Two qubits with ZZ coupling, and two modes with anisotropic and rotating-wave coupling

With Pauli matrices X, Y, Z and untruncated oscillators a and b, in units of a's quantum,
H = 0.5(Z₁ + Z₂) − 0.5Z₁Z₂ + a†a + 1.5b†b + [(0.5X₂ + 0.25iY₂)a† + h.c.] + [(0.5X₁ − 0.5iY₁ + 0.25X₂ − 0.25iY₂)b† + h.c.].
Bound the ground energy E from below, by sums of squares and by constraints on the ground state's moments.

Bounds are rounded outwards (lower ones down, upper ones up). Gaps and percentages come from the printed numbers, unless stated otherwise.

H is real and commutes with Z₁Z₂(−1)^(a†a + b†b). A Ritz state with up to 6 quanta gives E ≤ −1.68760309, which is S ≈ 0.188 below the uncoupled level at −1.500. Dropping the squares A†A with A = 0.5X₂ + 0.25iY₂ + a and 1.5A†A with A = (1/3)X₁ − (1/3)iY₁ + (1/6)X₂ − (1/6)iY₂ + b leaves −35/48 + (1/6)Z₁ + (2/3)Z₂ − (1/6)(X₁X₂ + Y₁Y₂) − 0.5Z₁Z₂, so E ≥ −2.0625, a gap of 2.0 S.

Any other squares A†A may be dropped too, if what remains acts on the qubits alone. Letting A combine a, a†, b, b† and qubit operators of the same symmetry gives −1.7053, closing 95% of that gap. Further terms in A, the best pair first, with the runners-up in brackets:
Z₂a and Z₂a†: −1.68822, 99.8% closed (in their place, the pair with Z₁Z₂a would reach about −1.68826 and that with Y₁Y₂a −1.70398).

Pruned and rounded, such a certificate is H = R + Σ Qᵢⱼvᵢ†vⱼ, with Q positive semidefinite and given by its lower triangle:
v = (X₁, iY₁, X₂, iY₂, iZ₁Y₂, a, a†, b, Z₂a, Z₂a†),
Q = [0.172; −0.169, 0.171; 0.05, −0.051, 0.624; −0.057, 0.057, −0.428, 0.345; −0.007, 0.005, 0.095, −0.066, 0.018; 0.009, 0.008, 0.256, −0.095, 0.023, 0.501; −0.009, 0.008, 0.13, −0.092, 0.023, 0.031, 0.033; 0.5, −0.5, 0.25, −0.25, 0, 0, 0, 1.5; −0.009, −0.008, 0.121, 0.021, 0.023, 0.031, 0.031, 0, 0.432; 0.009, −0.008, −0.132, 0.093, −0.023, −0.031, −0.031, 0, −0.031, 0.034].
Expanding reproduces H's terms with oscillators, for example:
X₂a: 0.256 + 0.13 + 0.021 + 0.093 = 0.5
iY₂a: −0.121 − 0.132 + 0.095 − 0.092 = −0.25
X₁b: 0.5
iY₁b: 0.5
X₂b: 0.25
iY₂b: 0.25
a†a: 0.501 + 0.033 + 0.432 + 0.034 = 1
b†b: 1.5
X₁a: 0.009 − 0.009 = 0
iY₁a: −0.008 + 0.008 = 0
What remains is R = −1.397 + 0.294(Z₁ − Z₂) − 0.1(X₁X₂ + Y₁Y₂) − 0.31Z₁Z₂, whose lowest eigenvalue gives E ≥ −1.709. This short version closes 94% of the first gap.

Allowing every A that is linear in the oscillators is the same as minimizing ⟨H⟩ over moments of degree 2 with all ⟨A†A⟩ ≥ 0, and gives −1.68789. An eigenstate also has ⟨[H, O]⟩ = 0, which that optimum violates. Of the most violated cases, these four gain most, with shares from unrounded bounds:
[H, iY₁a] = −0.5iY₁X₂ + 0.25Y₁Y₂ + X₁a − iY₁a − X₁Z₂a − Z₁ab − Z₁b†a has the mean 0.0056. Imposed alone, it closes 3.6% of what is left.
[H, X₁a] = −0.5X₁X₂ − 0.25iX₁Y₂ − X₁a + iY₁a − iY₁Z₂a + Z₁ab − Z₁b†a has the mean −0.0050. Imposed alone, it closes 3.4% of what is left.
[H, X₁Z₂a] = −0.25X₁X₂ − 0.5iX₁Y₂ − iY₁a − X₁Z₂a + iY₁Z₂a + 0.5(X₁X₂a² − X₁X₂a†a − X₁X₂ab + X₁X₂b†a) − i(X₁Y₂a² + X₁Y₂a†a) − 0.5i(X₁Y₂ab + X₁Y₂b†a) + Z₁Z₂ab − Z₁Z₂b†a has the mean −0.0058. Imposed alone, it closes 3.0% of what is left.
[H, Z₁X₂a] = −0.5Z₁ + 0.25Z₁Z₂ − iY₂a − Z₁X₂a + iZ₁Y₂a − 0.5(Z₁Z₂a² − Z₁Z₂a†a − Z₁Z₂ab + Z₁Z₂b†a) − X₁X₂ab + X₁X₂b†a − i(Y₁X₂ab + Y₁X₂b†a) has the mean −0.0043. Imposed alone, it closes 2.1% of what is left.
A ground state has ⟨O†[H, O]⟩ ≥ 0 as well, since O cannot lower its energy. The cases that limit the fourth moments are
O = a²: ⟨X₂a†²a + 0.5iY₂a†²a + 2a†²a²⟩ ≤ 0.
O = ab: ⟨0.5(X₁a†b†a + X₂a†b†b) − 0.5iY₁a†b†a + 0.25X₂a†b†a − 0.25i(Y₂a†b†a − Y₂a†b†b) + 2.5a†b†ab⟩ ≤ 0.
O = b²: ⟨X₁b†²b − iY₁b†²b + 0.5X₂b†²b − 0.5iY₂b†²b + 3b†²b²⟩ ≤ 0.

In the table O runs over the products whose commutator fits the degree, and ⟨Oᵢ†[H, Oⱼ]⟩ is a positive matrix. A row keeps the bound from a subset of its constraints if that came out higher.
constraints | moments | lower bound | gap/S | time
degree 2: squares | 65 | −1.68789 | 0.0015 | 20 ms
and [H, O] | 65 | −1.687651 | 2.5e-4 | 20 ms
and O†[H, O] | 65 | −1.687647 | 2.3e-4 | 30 ms
degree 4: squares alone | 291 | −1.68789 | 0.0015 | 0.2 s
and O†[H, O] for O = a², ab, b² | 291 | −1.68760339 | 1.6e-6 | 0.1 s
and [H, O] | 291 | −1.68760315 | 3.2e-7 | 0.2 s
and O†[H, O] | 291 | −1.68760315* | 3.2e-7 | 0.6 s
*Proved, but the solver was too inaccurate to tell whether these constraints give more.
Squares of degree 4 alone gain nothing, as their quartic terms cannot cancel. The solver's residuals are bounded with the ground state's ‖aᵏψ‖ ≤ 0.75ᵏ and ‖bᵏψ‖ ≤ 1, which follow from taking those powers for O. Maximizing ⟨H⟩ under the last row's constraints gives E ≤ −1.6876019 with no trial state.

With ⟨H⟩ held below the Ritz bound, the sixth row encloses these moments of the equal mixture of ground states:
moment | first row's optimum (uncertified) | proved
⟨Z₁⟩ | −0.999 | [−0.9988, −0.9987]
⟨Z₂⟩ | −0.882 | [−0.8821, −0.8820]
⟨Z₁Z₂⟩ | 0.881 | [0.8813, 0.8814]
⟨X₂a⟩ | −0.254 | [−0.2527, −0.2526]
⟨iY₂a⟩ | 0.220 | [0.2197, 0.2198]
⟨X₁b⟩ | −0.002 | [−0.0034, −0.0033]
⟨iY₁b⟩ | −0.001 | [0.0004, 0.0005]
⟨X₂b⟩ | −0.021 | [−0.0208, −0.0207]
⟨iY₂b⟩ | −0.008 | [−0.0080, −0.0079]